BC₂¹⁶⁺ as a scalene triangle: a lower bound from the local energy, built term by term

An electron moves around these fixed nuclei, with positions (x, y, z) in bohr:
  1: charge 5 at (−0.204, 0.019, 0)
  2: charge 6 at (0.025, 0.18, 0)
  3: charge 6 at (0.094, −0.19, 0)
E is the ground-state energy. In atomic units, without the constant repulsion between the nuclei, H = −∇²/2 + V, where V is the sum over the nuclei of −(charge)/(distance from the nucleus). Write Δ for ∇².
A variational calculation with many Gaussians gives E ≈ −56.690 (computed). The task is to prove a lower bound without a basis set.

Terms that are alike share a coefficient, and are written as sums:
  Σ is over all the nuclei
  Σ_A is over nucleus 1
  Σ_B is over nucleus 2
  Σ_C is over nucleus 3
  Σ_K is over the pair (1, 2), 0.28 apart
  Σ_L is over the pair (1, 3), 0.36 apart
  Σ_M is over the pair (2, 3), 0.38 apart
Inside a sum, a is the electron's distance from the first nucleus and b from the second. So |∇a| = 1 and Δa = 2/a, and c = ∇a·∇b is the cosine of the angle between the directions to the two nuclei. Also r² = x² + y² + z².

The local energy of φ = exp(−S) is
  W = Hφ/φ = V + ΔS/2 − |∇S|²/2.
For any state ψ, integration by parts gives ⟨ψ|H − W|ψ⟩ = ∫|∇ψ − ψ∇φ/φ|²/2 ≥ 0, so E ≥ inf W (Barta's inequality). Here S must be finite inside the region. It may have cusps, but no kink across a surface, which would add a delta function to W. W is concave in the coefficients of S, so optimizing them is a convex problem with one constraint for each configuration, and only a few constraints are active. Adding a multiple of f to S changes W at the rate Δf/2 − ∇S·∇f. It can raise the best bound by at most its coefficient times the sum of these rates, weighted by the active constraints' Lagrange multipliers. Limits are for ε → 0⁺. Where W diverges, the constraint is that its leading coefficient is not negative, and the rates are those of that coefficient. The rates use the printed coefficients. Multipliers and optimized values are only computed. The multipliers add up to 1, apart from those where W diverges, and negligible ones are left out. “Proved” means that W ≥ the bound was verified for all configurations by interval arithmetic on boxes, with 1/r as a coordinate far away, and with each pole bounded through its coefficient. Proved bounds are rounded down, and the gaps and their percentages come from the bounds and E as printed.

Start with S = α Σ_A(a) + β Σ_B(a) + γ Σ_C(a), a product of orbitals on all the nuclei. W's poles at the nuclei must not be negative, so α ≥ 5, β ≥ 6 and γ ≥ 6. But far away all the ∇a are parallel, so |∇S|² tends to at least 289, and the best bound is only −289/2. S needs each cusp only near its own nucleus.

Each new term comes from a scan of simple ones, with additive constants sized from the variational calculation. Every candidate in turn is added, with all the coefficients roughly optimized, and one is picked by how close its bound comes to the computed E, with a penalty for a long formula. The other candidates shown are sampled afterwards, favouring those that gain, but leaving out any that beat it or nearly tie. Pairs of the candidates shown are tried too, though some may be skipped. A pair is kept only if it looks clearly better than those tried that include the term picked and have no tiny coefficient. The search also tries dropping a term that it added earlier. These tries are reported only when they are adopted.

Round 1. About 300 candidates are tried for a term δf, including these:
  f = y/(0.1 + r²), Δf = 8r²y/(0.1 + r²)³ − 10y/(0.1 + r²)².
  f = y/(0.03 + r²), Δf = 8r²y/(0.03 + r²)³ − 10y/(0.03 + r²)².
  f = ln(Σ(exp(−5a))), for which, with m for the sum, ∇m = Σ((−5 exp(−5a))∇a), Δm = Σ((25 − 10/a) exp(−5a)) and Δf = Δm/m − |∇m|²/m².
  f = ln(Σ(1/(0.5 + a))), for which, with m for the sum, ∇m = Σ((−1/(0.5 + a)²)∇a), Δm = Σ(2/(0.5 + a)³ − 2/(a(0.5 + a)²)) and Δf = Δm/m − |∇m|²/m².
With all the coefficients optimized again:
  f | best δ | bound
  y/(0.1 + r²) | no gain (meaning under about 1% of what is left to gain)
  y/(0.03 + r²) | no gain
  ln(Σ(exp(−5a))) | −1.5 | −58.9
  ln(Σ(1/(0.5 + a))) | −10 | −65.3
Keep ln(Σ(exp(−5a))), so that S = α Σ_A(a) + β Σ_B(a) + γ Σ_C(a) + δ ln(Σ(exp(−5a))).
With δ = −1.45, γ = 0.6, β = 1.2 and α = 0.14, E ≥ −59 is proved, which leaves a gap of 2.3 to the computed E.
At the optimum, the active constraints are:
  (1) (−0.04, 0.09, 0.14), 0.18 from nucleus 2: multiplier 0.67
  (2) (−0.065, 0.246, 0), 0.11 from nucleus 2: multiplier 0.18
  (3) (0.089, −0.253, 0), 0.063 from nucleus 3: multiplier 0.15

Round 2. About 260 candidates are tried for a term ηf, including these:
  f = Σ_M(ln(0.1 + ab)), Δf = Σ_M(2a/(b(0.1 + ab)) + 2b/(a(0.1 + ab)) + 2c/(0.1 + ab) − a²/(0.1 + ab)² − b²/(0.1 + ab)² − 2abc/(0.1 + ab)²).
  f = x/(0.03 + r²), Δf = 8r²x/(0.03 + r²)³ − 10x/(0.03 + r²)².
  f = Σ_M(ln(a + b)), Δf = Σ_M(2/(a(a + b)) + 2/(b(a + b)) − 2(1 + c)/(a + b)²).
  f = x/(0.1 + r²), Δf = 8r²x/(0.1 + r²)³ − 10x/(0.1 + r²)².
With all the coefficients optimized again:
  f | rates at (1), (2), (3) | weighted sum | best η | bound
  Σ_M(ln(0.1 + ab)) | −0.76, 0.93, 21 | 2.8 | 0.19 | −58.57
  x/(0.03 + r²) | 22, 31, 14 | 22 | 0.0093 | −58.74
  Σ_M(ln(a + b)) | −2.1, −11, −6.6 | −4.4 | −0.15 | −58.29
  x/(0.1 + r²) | 9.3, 23, −0.13 | 10 | 0.041 | −58.59
Keep Σ_M(ln(a + b)), so that S = α Σ_A(a) + β Σ_B(a) + γ Σ_C(a) + δ ln(Σ(exp(−5a))) + η Σ_M(ln(a + b)).
With η = −0.15, δ = −1.45, γ = 0.89, β = 1.5 and α = 0.23, E ≥ −58.32 is proved, which leaves a gap of 1.6.
At the optimum, the active constraints are:
  (1) (−0.036, 0.053, 0.146), 0.20 from nucleus 2: multiplier 0.45
  (2) (−0.09, 0.29, 0), 0.16 from nucleus 2: multiplier 0.41
  (3) (0, 0.02, 0), 0.16 from nucleus 2: multiplier 0.11
  (4) (−0.33, −0.02, 0), 0.13 from nucleus 1: multiplier 0.03
  (5) (0.094 + ε, −0.19, 0), on nucleus 3: εW → γ − 3.8δ + 2.66η − 6 (to three digits), multiplier 1.7

Round 3. About 260 candidates are tried for a term ζf, including these:
  f = Σ_K(ab/(0.05 + a + b)), Δf = Σ_K(2a/(b(0.05 + a + b)) + 2b/(a(0.05 + a + b)) + 2c/(0.05 + a + b) − 2a(2 + c)/(0.05 + a + b)² − 2b(2 + c)/(0.05 + a + b)² + 4ab(1 + c)/(0.05 + a + b)³).
  f = x²/√(0.01 + r²), Δf = −7x²/((0.01 + r²)√(0.01 + r²)) + 3r²x²/((0.01 + r²)²√(0.01 + r²)) + 2/√(0.01 + r²).
  f = Σ_L(a/(0.5 + b)), Δf = Σ_L(2/(a(0.5 + b)) − 2a/(b(0.5 + b)²) − 2c/(0.5 + b)² + 2a/(0.5 + b)³).
  f = ln(Σ(1/(0.2 + a²))), for which, with m for the sum, ∇m = Σ((−2a/(0.2 + a²)²)∇a), Δm = Σ(8a²/(0.2 + a²)³ − 6/(0.2 + a²)²) and Δf = Δm/m − |∇m|²/m².
  f = ln(Σ_A(exp(−8a)) + 30 Σ_B(exp(−8a)) + Σ_C(exp(−8a))).
  f = Σ_L(ln(a² + b²)), Δf = Σ_L(12/(a² + b²) − 4a²/(a² + b²)² − 4b²/(a² + b²)² − 8abc/(a² + b²)²).
  f = (x³ − 3xy²)/(0.03 + r²)², Δf = −36x³/(0.03 + r²)³ + 108xy²/(0.03 + r²)³ + 24r²x³/(0.03 + r²)⁴ − 72r²xy²/(0.03 + r²)⁴.
With all the coefficients optimized again:
  f | rates at (1), (2), (3), (4), (5) | weighted sum | best ζ | bound
  Σ_K(ab/(0.05 + a + b)) | −0.60, −1.6, 0.82, −1.6, 0 | −0.88 | −0.39 | −58.02
  x²/√(0.01 + r²) | 5.0, 1.2, 9.8, −12, 0 | 3.5 | 0.091 | −58.12
  Σ_L(a/(0.5 + b)) | 0.91, −0.64, 4.4, −1.5, −1.5 | −2.0 | −0.15 | −58.25
  ln(Σ(1/(0.2 + a²))) | −2.2, 3.8, −9.7, 6.2, 0 | −0.31 | −0.28 | −58.23
  ln(Σ_A(exp(−8a)) + 30 Σ_B(exp(−8a)) + Σ_C(exp(−8a))) | −1.2, 12, −34, 42, −3.2 | −3.5 | −0.16 | −57.88
  Σ_L(ln(a² + b²)) | 3.7, −25, 56, −26, 0 | −3.2 | no gain
  (x³ − 3xy²)/(0.03 + r²)² | −12, −120, 1.2, 100, 0 | −51 | −0.0019 | −58.25
Keep ln(Σ_A(exp(−8a)) + 30 Σ_B(exp(−8a)) + Σ_C(exp(−8a))), so that S = α Σ_A(a) + β Σ_B(a) + γ Σ_C(a) + δ ln(Σ(exp(−5a))) + η Σ_M(ln(a + b)) + ζ ln(Σ_A(exp(−8a)) + 30 Σ_B(exp(−8a)) + Σ_C(exp(−8a))).
With ζ = −0.15, η = −0.15, δ = −1.32, γ = 0.93, β = 0.63 and α = 0.46, E ≥ −57.9 is proved, which leaves a gap of 1.2.
At the optimum, the active constraints are:
  (1) (−0.03, 0.29, 0), 0.12 from nucleus 2: multiplier 0.36
  (2) (−0.06, −0.04, 0.14), 0.21 from nucleus 1: multiplier 0.31
  (3) (−0.01, −0.02, 0), 0.20 from nuclei 1, 2 and 3: multiplier 0.19
  (4) (−0.33, 0.06, 0), 0.13 from nucleus 1: multiplier 0.1
  (5) (0.11, −0.16, 0), 0.034 from nucleus 3: multiplier 0.04

Round 4. About 260 candidates are tried for a term κf, including these:
  f = Σ_K(ln(a + b)), Δf = Σ_K(2/(a(a + b)) + 2/(b(a + b)) − 2(1 + c)/(a + b)²).
  f = Σ_K((a − b)⁴), Δf = Σ_K(8(a − b)³/a − 8(a − b)³/b + 24(1 − c)(a − b)²).
  f = x²y²/(0.1 + r²)³, Δf = 2x²/(0.1 + r²)³ + 2y²/(0.1 + r²)³ − 66x²y²/(0.1 + r²)⁴ + 48r²x²y²/(0.1 + r²)⁵.
One more from the sample is left out, because its weighted sum of rates is unreliable.
With all the coefficients optimized again:
  f | rates at (1), (2), (3), (4), (5) | weighted sum | best κ | bound
  Σ_K(ln(a + b)) | −15, −5.3, 12, −20, 2.4 | −6.7 | −0.063 | −57.57
  Σ_K((a − b)⁴) | 0.15, 0.031, 0.00031, −0.083, 0.00043 | 0.055 | 0.36 | −57.87
  x²y²/(0.1 + r²)³ | 11, 1.8, 0.48, 7.1, −14 | 4.8 | 0.0090 | −57.85
Keep Σ_K(ln(a + b)), so that S = α Σ_A(a) + β Σ_B(a) + γ Σ_C(a) + δ ln(Σ(exp(−5a))) + η Σ_M(ln(a + b)) + ζ ln(Σ_A(exp(−8a)) + 30 Σ_B(exp(−8a)) + Σ_C(exp(−8a))) + κ Σ_K(ln(a + b)).
With κ = −0.063, ζ = −0.2, η = −0.14, δ = −1.29, γ = 0.97, β = 0.4 and α = 0.61, E ≥ −57.6 is proved, which leaves a gap of 0.91.

So far, S = 0.61 Σ_A(a) + 0.4 Σ_B(a) + 0.97 Σ_C(a) − 1.29 ln(Σ(exp(−5a))) − 0.14 Σ_M(ln(a + b)) − 0.2 ln(Σ_A(exp(−8a)) + 30 Σ_B(exp(−8a)) + Σ_C(exp(−8a))) − 0.063 Σ_K(ln(a + b))
gives E ≥ −57.6. The gap is 1.6% of the binding energy, −E.

The search went further. Those steps are left out, as each gained little or was not proved, but they did lead to a better bound. The best one proved is E ≥ −57.48, which leaves a gap of 0.79, and comes from
  S = 0.46 Σ_A(a) + 0.434 Σ_B(a) + Σ_C(a) − 1.29 ln(Σ(exp(−5a))) − 0.11 Σ_M(ln(a + b)) − 0.2 ln(Σ_A(exp(−8a)) + 30 Σ_B(exp(−8a)) + Σ_C(exp(−8a))) − 0.08 Σ_K(ln(a + b)) + 0.04x/√(0.03 + r²).